Tangent bounds for a 2D quantum dot with 10 electrons (8 up, 2 down) at coupling 2

In the 2D continuum and in oscillator units, 10 electrons (8 up, 2 down) have H = Σ (pᵢ² + rᵢ²)/2 + Σ 2/rᵢⱼ, with 45 pairs. Bound the lowest energy E.

Final and intermediate bounds are rounded outwards (lower ones down, upper ones up), with their coefficients rounded in the safe direction. Gaps come from the printed bounds.

1. No repulsion. The shells hold 1, 2, 3, 2 up and 1, 1 down, with 15 quanta in all, so E ≥ 15 + 10 = 25.

2. One tangent. 1/r is convex in r², so 1/r ≥ 3/(2d) − r²/(2d³) for any d > 0, which leaves a solvable oscillator. The sum of rᵢⱼ² is the particle number times the sum of squared distances from the centre of mass, so only the relative modes soften, to a frequency Ω. Here Ω² = 1 − 20/d³ and the constant is 135/d. Filling shells, the relative modes give at least 24Ω. At and near the optimized d:
d = 2.8: Ω = √(1 − 20/2.8³) ≥ 0.2981 and E ≥ 1 + 24·0.2981 + 135/2.8 ≥ 56.36
d = 3.1: Ω = √(1 − 20/3.1³) ≥ 0.5732 and E ≥ 1 + 24·0.5732 + 135/3.1 ≥ 58.30
d = 3.9: Ω = √(1 − 20/3.9³) ≥ 0.8141 and E ≥ 1 + 24·0.8141 + 135/3.9 ≥ 55.15

3. A tangent for each kind of pair. Take d = 2.9 for the 16 ↑↓ pairs, 3.2 for the 28 ↑↑ pairs and 3 for the one ↓↓ pair.
The ↑ and ↓ clouds oscillate against each other at √(1 − 20/2.9³) ≥ 0.4242.
Within ↑ there are at least 21 quanta with zero-point motion, at √(1 − 16/3.2³ − 4/2.9³) ≥ 0.5896.
Within ↓ there are at least 2 quanta with zero-point motion, at √(1 − 4/3³ − 16/2.9³) ≥ 0.4425.
E ≥ 1 + 0.4242 + 21·0.5896 + 2·0.4425 + 48/2.9 + 84/3.2 + 3/3 ≥ 58.49.

4. A determinant. Fill the unit oscillator's orbitals, labelled by right and left circular quanta: (0,0) (1,0) (0,1) (2,0) (1,1) (0,2) (3,0) (0,3) for spin up; (0,0) (1,0) for spin down. The pair distribution follows from the form factors ⟨a|e^(ik·r)|b⟩, quoted without e^(−x/2), where x = k²/2. Each mode contributes the Laguerre polynomial Lₙ(y) on the diagonal, and the squared modulus (m!/n!)y^(n−m)[Lₘ^(n−m)(y)]² between m < n quanta, with y = x/2.
The diagonal form factors sum to 10 − 15x/2 + 5x²/4 − x³/24, whose square is 100 − 150x + 325x²/4 − 235x³/12 + 35x⁴/16 − 5x⁵/48 + x⁶/576.
Exchange removes the sum of all squared moduli, 8 + 11x²/2 − x³ + 23x⁴/96 + x⁵/96 + x⁶/576 (spin up) and 2 + x²/4 (spin down).
Halving the rest, Σ⟨e^(ik·rᵢⱼ)⟩ = (45 − 75x + 151x²/4 − 223x³/24 + 187x⁴/192 − 11x⁵/192)e^(−x). By Fourier transformation, xʲe^(−x) adds to ⟨rˢ⟩ the Gaussian's value times (−s/2)(1 − s/2)…(j − 1 − s/2).
In Σ⟨1/rᵢⱼ⟩ the powers of x count as 1, 1/2, 3/4, 15/8, … times √(π/2), which gives (45 − 75/2 + 453/16 − 1115/64 + 6545/1024 − 3465/2048)·√(π/2) ≤ 28.940.
No particle can lose a quantum, so the centre of mass is in its ground state, and the relative motion has the oscillator energy 15 + 9 = 24, half of it kinetic.

5. The upper bound. Stretching only the relative coordinates by t gives ⟨H⟩ ≤ 1 + 12/t² + 12t² + 57.88/t. At t = 1.46, E ≤ 71.86.

Result: 58.49 ≤ E ≤ 71.86. Relative to the trial energy's rise above step 1, 46.86, the gaps are 28.9% (one tangent) and 28.5% (tangents by spin). The trial state's pairs have an rms distance of 1.46·√(10·24/45) ≈ 3.37 and a mean 1/r of 0.440, where step 2's tangent at d = 3.1 credits them with 0.293.

The single tangent and the same determinant at other couplings, with gaps relative to the upper bound's rise above 25:
Coupling 0.4: 32.501 ≤ 1 + 24·√(1 − 4/2.5³) + 27/2.5 ≤ E ≤ 1 + 12(1.11² + 1/1.11²) + 11.576/1.11 ≤ 35.954, a gap of 31.5%
Coupling 1.2: 46.088 ≤ 1 + 24·√(1 − 12/2.8³) + 81/2.8 ≤ E ≤ 1 + 12(1.3² + 1/1.3²) + 34.728/1.3 ≤ 55.095, a gap of 29.9%
Coupling 3: 72.23 ≤ 1 + 24·√(1 − 30/3.4³) + 202.5/3.4 ≤ E ≤ 1 + 12(1.6² + 1/1.6²) + 86.82/1.6 ≤ 90.67, a gap of 28.1%
Coupling 5: 97.10 ≤ 1 + 24·√(1 − 50/3.86³) + 337.5/3.86 ≤ E ≤ 1 + 12(1.9² + 1/1.9²) + 144.7/1.9 ≤ 123.81, a gap of 27.0%
Coupling 10: 149.33 ≤ 1 + 24·√(1 − 100/4.73³) + 675/4.73 ≤ E ≤ 1 + 12(2.3² + 1/2.3²) + 289.4/2.3 ≤ 192.58, a gap of 25.8%

Second case. 10 electrons (8 up, 2 down) have H = Σ (pᵢ² + rᵢ²)/2 + Σ 1/(4rᵢⱼ), with 45 pairs.

1. No repulsion. As in the last case.

2. One tangent. Here Ω² = 1 − 2.5/d³ and the constant is 16.875/d. Filling shells, the relative modes give at least 24Ω. At and near the optimized d:
d = 2.2: Ω = √(1 − 2.5/2.2³) ≥ 0.8747 and E ≥ 1 + 24·0.8747 + 16.875/2.2 ≥ 29.663
d = 2.4: Ω = √(1 − 2.5/2.4³) ≥ 0.9050 and E ≥ 1 + 24·0.9050 + 16.875/2.4 ≥ 29.751
d = 3: Ω = √(1 − 2.5/3³) ≥ 0.9525 and E ≥ 1 + 24·0.9525 + 16.875/3 = 29.485

3. A tangent for each kind of pair. Take d = 2.2 for the 16 ↑↓ pairs, 2.6 for the 28 ↑↑ pairs and 2.1 for the one ↓↓ pair.
The ↑ and ↓ clouds oscillate against each other at √(1 − 2.5/2.2³) ≥ 0.8747.
Within ↑ there are at least 21 quanta with zero-point motion, at √(1 − 2/2.6³ − 0.5/2.2³) ≥ 0.9161.
Within ↓ there are at least 2 quanta with zero-point motion, at √(1 − 0.5/2.1³ − 2/2.2³) ≥ 0.8707.
E ≥ 1 + 0.8747 + 21·0.9161 + 2·0.8707 + 6/2.2 + 10.5/2.6 + 0.375/2.1 ≥ 29.798.

4. A determinant. As in the last case.

5. The upper bound. Stretching only the relative coordinates by t gives ⟨H⟩ ≤ 1 + 12/t² + 12t² + 7.235/t. At t = 1.07, E ≤ 31.982.

Result: 29.798 ≤ E ≤ 31.982. Relative to the trial energy's rise above step 1, 6.982, the gaps are 32.0% (one tangent) and 31.3% (tangents by spin). The trial state's pairs have an rms distance of 1.07·√(10·24/45) ≈ 2.47 and a mean 1/r of 0.601, where step 2's tangent at d = 2.4 credits them with 0.404.

The single tangent and the same determinant at other couplings, with gaps relative to the upper bound's rise above 25:
Coupling 0.05: 25.9693 ≤ 1 + 24·√(1 − 0.5/2.33³) + 3.375/2.33 ≤ E ≤ 1 + 12(1.015² + 1/1.015²) + 1.447/1.015 ≤ 26.4363, a gap of 32.5%
Coupling 0.15: 27.8792 ≤ 1 + 24·√(1 − 1.5/2.4³) + 10.125/2.4 ≤ E ≤ 1 + 12(1.04² + 1/1.04²) + 4.341/1.04 ≤ 29.2480, a gap of 32.2%
Coupling 0.375: 32.047 ≤ 1 + 24·√(1 − 3.75/2.5³) + 25.3125/2.5 ≤ E ≤ 1 + 12(1.1² + 1/1.1²) + 10.8525/1.1 ≤ 35.304, a gap of 31.6%
Coupling 0.625: 36.491 ≤ 1 + 24·√(1 − 6.25/2.6³) + 42.1875/2.6 ≤ E ≤ 1 + 12(1.17² + 1/1.17²) + 18.0875/1.17 ≤ 41.653, a gap of 31.0%
Coupling 1.25: 46.882 ≤ 1 + 24·√(1 − 12.5/2.8³) + 84.375/2.8 ≤ E ≤ 1 + 12(1.31² + 1/1.31²) + 36.175/1.31 ≤ 56.201, a gap of 29.9%